An exotic atom with one p̄ and two π⁻ around a charge 4

One p̄ and two π⁻, with masses rounded to 6.7 and 1, move in the continuum around a fixed point charge, with Coulomb forces alone: H = Σ (pᵢ²/(2mᵢ) − 4/rᵢ) + Σ 1/rᵢⱼ. The π⁻ are bosons. Bound the lowest energy E.

Final and intermediate bounds are rounded outwards (lower ones down, upper ones up). Gaps come from the printed bounds.

1. No repulsion. The 1s orbitals have exponents 26.8 and 4 and energies −53.6 and −8, so E ≥ −53.6 − 2·8 = −69.6.

2. Pair projections. By Cauchy–Schwarz, 1/rᵢⱼ is at least 1/⟨rᵢⱼ⟩ times the projector on both being in 1s. For 1s exponents a and b, ⟨r⟩ = 3/(2a) + 3/(2b) − (3a² + 7ab + 3b²)/(2(a + b)³). With lengths in units of 1/4:
p̄π⁻: ⟨r⟩ = 3/13.4 + 3/2 − (3·6.7² + 7·6.7 + 3·1²)/(2·7.7³) ≤ 1.522, and 4/1.522 ≥ 2.628
π⁻π⁻: ⟨r⟩ = 35/16 ≤ 2.188, and 4/2.188 ≥ 1.828
Leaving 1s costs at least 40.2 for p̄ and 6 for π⁻. The projectors commute, so it's enough to list the extra energy by how many of each species stay in 1s:
(1, 2): 2·2.628 + 1.828 = 7.084
(1, 1): 6 + 2.628 = 8.628
(0, 2): 40.2 + 1.828 = 42.028
In all other cases the excitations alone cost more than the first row. The least is at (1, 2), so E ≥ −69.6 + 7.084 ≥ −62.52.

3. A trial state. The orbital e^(−ar) has ⟨p²⟩ = a² and ⟨1/r⟩ = a, and repels e^(−br) by ab(a² + 3ab + b²)/(a + b)³. Use e^(−27r) for p̄ and e^(−2.7r) for π⁻.
p̄: 27²/13.4 − 4·27 ≤ −53.59
π⁻: 2.7²/2 − 4·2.7 ≤ −7.15
p̄π⁻: ⟨1/r⟩ = 27·2.7·(27² + 3·27·2.7 + 2.7²)/29.7³ ≤ 2.658
π⁻π⁻: ⟨1/r⟩ = 5·2.7/8 ≤ 1.688
E ≤ −53.59 − 2·7.15 + 2·2.658 + 1.688 ≤ −60.88.

Result: −62.52 ≤ E ≤ −60.88. The gap is 18.8% of the trial energy's rise above step 1, 8.72. The trial orbitals correspond to charges of about 4.03 for p̄ and 2.70 for π⁻.

Second case. One p̄ and two π⁻, with masses rounded to 6.7 and 1, move in the continuum around a fixed point charge, with Coulomb forces alone: H = Σ (pᵢ²/(2mᵢ) − 8/rᵢ) + Σ 1/rᵢⱼ.

1. No repulsion. The 1s orbitals have exponents 53.6 and 8 and energies −214.4 and −32, so E ≥ −214.4 − 2·32 = −278.4.

2. Pair projections. With lengths in units of 1/8:
p̄π⁻: ⟨r⟩ = 3/13.4 + 3/2 − (3·6.7² + 7·6.7 + 3·1²)/(2·7.7³) ≤ 1.522, and 8/1.522 ≥ 5.256
π⁻π⁻: ⟨r⟩ = 35/16 ≤ 2.188, and 8/2.188 ≥ 3.656
Leaving 1s costs at least 160.8 for p̄ and 24 for π⁻.
(1, 2): 2·5.256 + 3.656 = 14.168
(1, 1): 24 + 5.256 = 29.256
(0, 2): 160.8 + 3.656 = 164.456
In all other cases the excitations alone cost more than the first row. The least is at (1, 2), so E ≥ −278.4 + 14.168 ≥ −264.24.

3. A trial state. Use e^(−54r) for p̄ and e^(−6.8r) for π⁻.
p̄: 54²/13.4 − 8·54 ≤ −214.38
π⁻: 6.8²/2 − 8·6.8 = −31.28
p̄π⁻: ⟨1/r⟩ = 54·6.8·(54² + 3·54·6.8 + 6.8²)/60.8³ ≤ 6.640
π⁻π⁻: ⟨1/r⟩ = 5·6.8/8 = 4.25
E ≤ −214.38 − 2·31.28 + 2·6.640 + 4.25 = −259.41.

Result: −264.24 ≤ E ≤ −259.41. The gap is 25.4% of the trial energy's rise above step 1, 18.99. The trial orbitals correspond to charges of about 8.06 for p̄ and 6.80 for π⁻. Each particle outside 1s adds at least 15.0 in step 2, where (1, 1) is the cheapest of all cases, so their mean number in the ground state is at most 4.83/15.0 ≤ 0.33.

Third case. Two p̄ and one π⁻, with masses rounded to 6.7 and 1, move in the continuum around a fixed point charge, with Coulomb forces alone: H = Σ (pᵢ²/(2mᵢ) − 12/rᵢ) + Σ 1/rᵢⱼ. The p̄ are spin-½ fermions.

1. No repulsion. The 1s orbitals have exponents 80.4 and 12 and energies −482.4 and −72, so E ≥ −2·482.4 − 72 = −1036.8.

2. Pair projections. With lengths in units of 1/12:
p̄p̄: ⟨r⟩ = 35/(16·6.7) ≤ 0.3265, and 12/0.3265 ≥ 36.753
p̄π⁻: ⟨r⟩ = 3/13.4 + 3/2 − (3·6.7² + 7·6.7 + 3·1²)/(2·7.7³) ≤ 1.522, and 12/1.522 ≥ 7.884
Leaving 1s costs at least 361.8 for p̄ and 54 for π⁻.
(2, 1): 36.753 + 2·7.884 = 52.521
(2, 0): 54 + 36.753 = 90.753
(1, 1): 361.8 + 7.884 = 369.684
In all other cases the excitations alone cost more than the first row. The least is at (2, 1), so E ≥ −1036.8 + 52.521 ≥ −984.28.

3. A trial state. Use e^(−78r) for p̄ and e^(−10r) for π⁻, with opposite spins for the two p̄.
p̄: 78²/13.4 − 12·78 ≤ −481.97
π⁻: 10²/2 − 12·10 = −70
p̄p̄: ⟨1/r⟩ = 5·78/8 = 48.75
p̄π⁻: ⟨1/r⟩ = 78·10·(78² + 3·78·10 + 10²)/88³ ≤ 9.757
E ≤ −2·481.97 − 70 + 48.75 + 2·9.757 ≤ −965.67.

Result: −984.28 ≤ E ≤ −965.67. The gap is 26.2% of the trial energy's rise above step 1, 71.13. The trial orbitals correspond to charges of about 11.6 for p̄ and 10.0 for π⁻. Each particle outside 1s adds at least 38.2 in step 2, where (2, 0) is the cheapest of all cases, so their mean number in the ground state is at most 18.61/38.2 ≤ 0.49.